Ground state of 5 logarithmic charges on the interval (−2, 3) beside 3 fixed charges

5 classical unit charges move on the interval (−2, 3), with the pair energy −ln|x − x′|. Each also has the energy U(x) = −(3/2) ln|x + 2| − 5 ln|x| − 3 ln|x − 3|, from a charge 3/2 fixed at −2, a charge 5 fixed at 0 and a charge 3 fixed at 3. Find the lowest energy E₀, and how many charges lie on each side of 0.

Bounds, including the cost of any other n, are rounded outwards (lower ones down, upper ones up). Gaps come from the printed bounds.

With the order fixed, and the number n of charges left of 0, every term is convex, so the energy lies above its tangent plane and a stationary point is that sector's minimum. Following Stieltjes, let y = Π(x − x_i). The force on x_i from the other mobile charges is y″/(2y′), and must equal U′ = −(3/2)/(x + 2) − 5/x − 3/(x − 3). So (x³ − x² − 6x)y″ + (19x² − 7x − 60)y′ vanishes at all 5 zeros of y, and is a multiple of y. The leading power fixes the factor as 115x + λ, with λ still free.

Moving 115xy to the left leaves a tridiagonal eigenvalue problem for λ:
1 ↦ −115x
x ↦ −96x² − 7x − 60
x² ↦ −75x³ − 16x² − 132x
x³ ↦ −52x⁴ − 27x³ − 216x²
x⁴ ↦ −27x⁵ − 40x⁴ − 312x³
x⁵ ↦ −55x⁵ − 420x⁴
The leading minors of λ minus this matrix, by the three-term recursion, are
λ
λ² + 7λ − 6900
λ³ + 23λ² − 19460λ − 110400
λ⁴ + 50λ³ − 35039λ² − 749220λ + 108799200
λ⁵ + 90λ⁴ − 49263λ³ − 2523932λ² + 394549440λ + 6143097600
λ⁶ + 145λ⁵ − 55653λ⁴ − 5800397λ³ + 653075440λ² + 36339471600λ − 895912560000

The last has 6 real roots. Each gives a y with a different n, as isolating its zeros in interval arithmetic shows, so every sector is covered. Σx and E use the unrounded zeros.
λ | Σx | zeros | n | E, at least
−241.367 | −6.902 | −1.885, −1.697, −1.439, −1.123, −0.759 | 5 | −15.9984
−151.138 | −3.561 | −1.863, −1.638, −1.326, −0.933, 2.198 | 4 | −25.4324
−64.856 | −0.365 | −1.831, −1.551, −1.148, 1.782, 2.384 | 3 | −30.4862
19.305 | 2.752 | −1.782, −1.403, 1.434, 2.013, 2.49 | 2 | −31.382260
103.455 | 5.869 | −1.684, 1.149, 1.685, 2.158, 2.562 | 1 | −28.1236
189.6 | 9.059 | 0.922, 1.403, 1.854, 2.263, 2.616 | 0 | −20.4814
Each sector attains its E, so −31.382260 ≤ E₀ ≤ −31.382259, with n = 2. Any other n costs at least 0.89 more. For n = 2, y ≈ x⁵ − 2.752x⁴ − 4.938x³ + 14.50x² + 5.779x − 17.96.

Cluster bounds, for comparison. Averaging over all subsets of m charges, E is 20/(m(m − 1)) times the mean energy of a subset in the weaker field tU, with t = (m − 1)/4. The same equation gives a subset's minimum. The last column is the gap per pair, relative to the unit coupling.
m | t | best positions | minimum | factor | lower bound | gap
2 | 1/4 | −1.678, 2.185 | −4.09106 | 10 | −40.911 | 95%
3 | 1/2 | −1.682, 1.534, 2.418 | −10.31211 | 10/3 | −34.374 | 30%
4 | 3/4 | −1.788, −1.338, 1.693, 2.399 | −19.69609 | 5/3 | −32.827 | 14%